A donor in a flat parabolic dot

The confinement has ω_x = 0.1 and ω_y = 0.25. In effective atomic units and without spin, H = ½p² + 0.005x² + 0.03125y² − 1/r. Enclose E, the lowest level with even parity under x → −x and even parity under y → −y, in the 2D continuum.

Bounds, including intermediate ones, are rounded outwards (lower ones down, upper ones up), and each ε up to which W ≥ 0 is proved is rounded down. Gaps and percentages come from the printed numbers.

Expanded, H = H₀ − 1/r with H₀ = ½p² + 0.005x² + 0.03125y². Its normal modes have Ω = 0.1 along x; Ω = 0.25 along y. So its spectrum in the sector starts at E₀ = 0.175.

Dropping the harmonic terms leaves the Coulomb level n = 1/2, so E ≥ −2. Giving 0.499p² to the attraction puts its level n = 1/2 at −2/0.998. Then H₀ − 0.499p² starts at 0.175·√0.002 ≥ 0.007. Together, E ≥ −1.998. From above, the trial function e^(−λr) with n, abs(m) = 1/2, 0 has ⟨H⟩ ≈ 0.5λ² − 2λ + 0.02719/λ², and λ = 2 gives E ≤ −1.993.

To prove E ≥ ε, show that H − ε has no negative eigenvalue. For a share t of the kinetic energy, write H − ε = [t(p² + λ²)/2 − 1/r] + W. The bracket is diagonal in the Sturmians, which are Coulomb functions with the common exponent λ and ⟨1/r⟩ = 1. Its entries are tλn − 1, with n = radial nodes + |m| + ½, so only the first few are negative. If W ≥ 0, then W ≥ WP(PWP)⁻¹PW for any projector P (Aronszajn), and with P on a few Sturmians that leaves a finite matrix. For one function φ, with w = ⟨s, Wφ⟩ on each Sturmian s, the determinant changes sign, so that one negative eigenvalue is lifted, if ⟨φ, Wφ⟩ + Σw²/(tλn − 1) < 0. Sturmians left out of a table have w = 0.

Take t = 0.9991, λ = 2 and ε = −1.994. Then H₀ − 0.49955p² starts at 0.175·√0.0009 ≥ 0.0052500. That is at least ε + tλ²/2 = 0.0042, so W ≥ 0. For the single Sturmian φ with n, abs(m) = 1/2, 0,
  Wφ = [0.0009/r − 0.006 + 0.005x² + 0.03125y²]φ.
The table has each operator's element between s and φ at λ = 1. By scaling, w is their sum with the weights −0.006/2 = −0.003, 0.005/2³ = 0.000625 and 0.03125/2³ ≈ 0.0039063, plus 0.0009 for s = φ.
s (n, abs(m)) | overlap | x² | y² | w | tλn − 1 | w²/(tλn − 1)
1/2, 0 | 1/2 | 3/8 | 3/8 | 0.001099 | −0.0009 | −0.001342
3/2, 0 | −1/2 | −9/8 | −9/8 | −0.003598 | 1.9973 | 6.5e-6
5/2, 0 | 0 | 9/8 | 9/8 | 0.005098 | 3.9955 | 6.5e-6
5/2, 2 | 0 | 5√3/8 | −5√3/8 | −0.003552 | 3.9955 | 3.2e-6
7/2, 0 | 0 | −3/8 | −3/8 | −0.001699 | 5.9937 | 4.8e-7
7/2, 2 | 0 | −√15/8 | √15/8 | 0.001589 | 5.9937 | 4.2e-7
The last column and ⟨φ, Wφ⟩ = 0.001099 add up to −2.3e-4 < 0. That lifts the bracket's only negative entry, so E ≥ −1.994.

Now P takes all Sturmians with n ≤ N. The upper bound is Rayleigh–Ritz's in the same shells, with its own λ, and both are checked in interval arithmetic.
N | functions | λ | t | lower | upper | gap/binding | seconds, given λ
1/2 | 1 | 2 | 0.9991 | −1.9932676 | −1.993203 | 3.0e-5 | 0.008
3/2 | 2 | 2 | 0.9991 | −1.9932667 | −1.993247 | 9.1e-6 | 0.009
5/2 | 4 | 2 | 0.9991 | −1.9932659 | −1.9932643 | 7.4e-7 | 0.008
The binding energy obeys 2.1682643 ≤ E₀ − E ≤ 2.1682659, and relative gaps use its lower end. The earlier lower bounds fall short of the best upper one by 0.31% (free atom), 0.22% (shared kinetic energy) and 0.034% (one-function projection).

At N = 1/2 and λ = 2, a small t leaves more Sturmians with tλn < 1, and a large t makes W ≥ 0 fail sooner:
t | 1/(tλ) | W ≥ 0 is proved up to ε = | lower
0.1 | 5.00 | −0.034 | none found
0.2 | 2.50 | −0.244 | none found
0.5 | 1.00 | −0.877 | −1.99341
0.9991 | 0.500 | −1.993 | −1.9932676
0.9995 | 0.500 | −1.99509 | −1.99509

The best Ritz function's moments (uncertified), with the first trial's in brackets, are ⟨1/r⟩ ≈ 4.01 (4.00), ⟨x²⟩ ≈ 0.186 (0.188) and ⟨y²⟩ ≈ 0.184 (0.188).

Other levels, bounded the same way:
sector | level | lower | upper | level − E ≥ | ≤
odd in x, even in y | 1 | −0.1368 | −0.1367 | 1.8564 | 1.8566
even in x, odd in y | 1 | −0.0621 | −0.0620 | 1.9311 | 1.9313
odd in x, odd in y | 1 | 0.2354 | 0.2355 | 2.2286 | 2.2288

The sector's lowest level of H + gy² is concave in g, and its slope is the mean ⟨y²⟩. So the chords between lower bounds at ±g and E ≤ −1.9932643 enclose that mean.
g | lower at g | lower at −g | mean ≥ | ≤
0.002 | −1.9928984 | −1.9936337 | 0.1829 | 0.1847
0.0001 | −1.9932475 | −1.9932843 | 0.168 | 0.200
0.00002 | −1.9932622 | −1.9932695 | 0.10 | 0.26